Valence bonds for a Heisenberg magnet on a graph of five sites and eight bonds

Site i has spin sᵢ and spin vector Sᵢ (ħ = 1). Enclose the lowest level E₀ of total spin 1/2, for
  (a) H = S₁·S₂ + S₁·S₃ + S₂·S₃ + 2S₂·S₄ + 2S₂·S₅ + 2S₃·S₄ + 2S₃·S₅ + S₄·S₅, with all spins 1/2
  (b) H = 4S₁·S₂ + 4S₁·S₃ + S₂·S₃ + 3S₂·S₄ + S₂·S₅ + S₃·S₄ + 3S₃·S₅ + 4S₄·S₅, with all spins 1/2
  (c) H = 2S₁·S₂ + 2S₁·S₃ + 2S₂·S₃ − S₂·S₄ − S₂·S₅ − S₃·S₄ − S₃·S₅ + 2S₄·S₅, with all spins 1/2
  (d) H = S₁·S₂ + S₁·S₃ + 2S₂·S₃ + 3S₂·S₄ + 3S₂·S₅ + 3S₃·S₄ + 3S₃·S₅ + 2S₄·S₅, with all spins 1/2

(a) Let (i j) be the singlet ↑ᵢ↓ⱼ − ↓ᵢ↑ⱼ, and let the unpaired spin point up. A basis is a = (1 2)(3 4), b = (2 3)(4 5), c = (1 2)(4 5), d = (1 4)(2 3), e = (2 5)(3 4). The operator Tᵢⱼ = ½ − 2Sᵢ·Sⱼ is 1 minus the swap, and crossed bonds reduce by (1 3)(2 4) = (1 2)(3 4) + (1 4)(2 3) and (1 3)↑₂ = (1 2)↑₃ + (2 3)↑₁. It turns a, b, c, d, e into
  T₁₂: 2a, −c, 2c, −a, −a
  T₁₃: a + d, b + c, b + c, a + d, −a − b − c − d
  T₂₃: −d, 2b, −b, 2d, −b
  T₂₄: a + d, b + e, −a − b − d − e, a + d, b + e
  T₂₅: −e, −e, a + b + c + d + e, a + b + c + d + e, 2e
  T₃₄: 2a, −e, −a, −a, 2e
  T₃₅: a + c, b + e, a + c, −a − b − c − e, b + e
  T₄₅: −c, 2b, 2c, −b, −b
Here H = 3 + K/2 with K = −T₁₂ − T₁₃ − T₂₃ − 2T₂₄ − 2T₂₅ − 2T₃₄ − 2T₃₅ − T₄₅, and
  Ka = −11a − c − 2d + 2e
  Kb = −9b
  Kc = −9c
  Kd = b − 7d
  Ke = 2a − b + c + d − 12e

The characteristic polynomial is x⁵ + 48x⁴ + 910x³ + 8528x² + 39537x + 72576 = (x + 7)(x + 9)²(x² + 23x + 128). The lowest root is −23/2 − √17/2 ≈ −13.5616. Hence E₀ = −11/4 − √17/4 ≈ −3.7808. The best single pairing, (2 5)(3 4), has −3, so resonance supplies about 21% of E₀.

(b) Here H = 21/4 + K/2 with K = −4T₁₂ − 4T₁₃ − T₂₃ − 3T₂₄ − T₂₅ − T₃₄ − 3T₃₅ − 4T₄₅, and
  Ka = −20a + c − 6d + e
  Kb = −20b − 4e
  Kc = −b − 24c + 2d + 2e
  Kd = 6b + 2c − 10d + 2e
  Ke = 8a + 3b + 4c + 4d − 10e

The characteristic polynomial is x⁵ + 84x⁴ + 2724x³ + 42432x² + 316528x + 906240 = (x² + 34x + 236)(x³ + 50x² + 788x + 3840). At x = −23 − u, x³ + 50x² + 788x + 3840 is −(u³ + 19u² + 75u + 1), which has no zero for u ≥ 0. The lowest root is −17 − √53 ≈ −24.2801. Hence E₀ = −13/4 − √53/2 ≈ −6.8901. The best single pairing, (1 3)(4 5), has −6, so resonance supplies about 13% of E₀.

(c) Here H = 1 + K/2 with K = −2T₁₂ − 2T₁₃ − 2T₂₃ + T₂₄ + T₂₅ + T₃₄ + T₃₅ − 2T₄₅, and
  Ka = −2a + 3c + d − e
  Kb = −8b
  Kc = −8c
  Kd = 2b − 4d
  Ke = 4a + 8b + 2c + 2d + 6e

The characteristic polynomial is x⁵ + 16x⁴ + 40x³ − 416x² − 2048x − 2048 = (x + 4)(x + 8)²(x² − 4x − 8). The factor x² − 4x − 8 first vanishes at 2 − 2√3 ≈ −1.46. The lowest root is −8. Hence E₀ = −3. The best single pairing, (1 3)(4 5), has −3, and is exact.

(d) Here H = 9/2 + K/2 with K = −T₁₂ − T₁₃ − 2T₂₃ − 3T₂₄ − 3T₂₅ − 3T₃₄ − 3T₃₅ − 2T₄₅, and
  Ka = −15a − c − 2d + 3e
  Kb = −15b
  Kc = b − 13c
  Kd = 2b − 11d
  Ke = 2a − b + c + d − 18e

The characteristic polynomial is x⁵ + 72x⁴ + 2054x³ + 29040x² + 203577x + 566280 = (x + 11)(x + 13)(x + 15)(x² + 33x + 264). The lowest root is −33/2 − √33/2 ≈ −19.3723. Hence E₀ = −15/4 − √33/4 ≈ −5.1861. The best single pairing, (2 5)(3 4), has −9/2, so resonance supplies about 13% of E₀.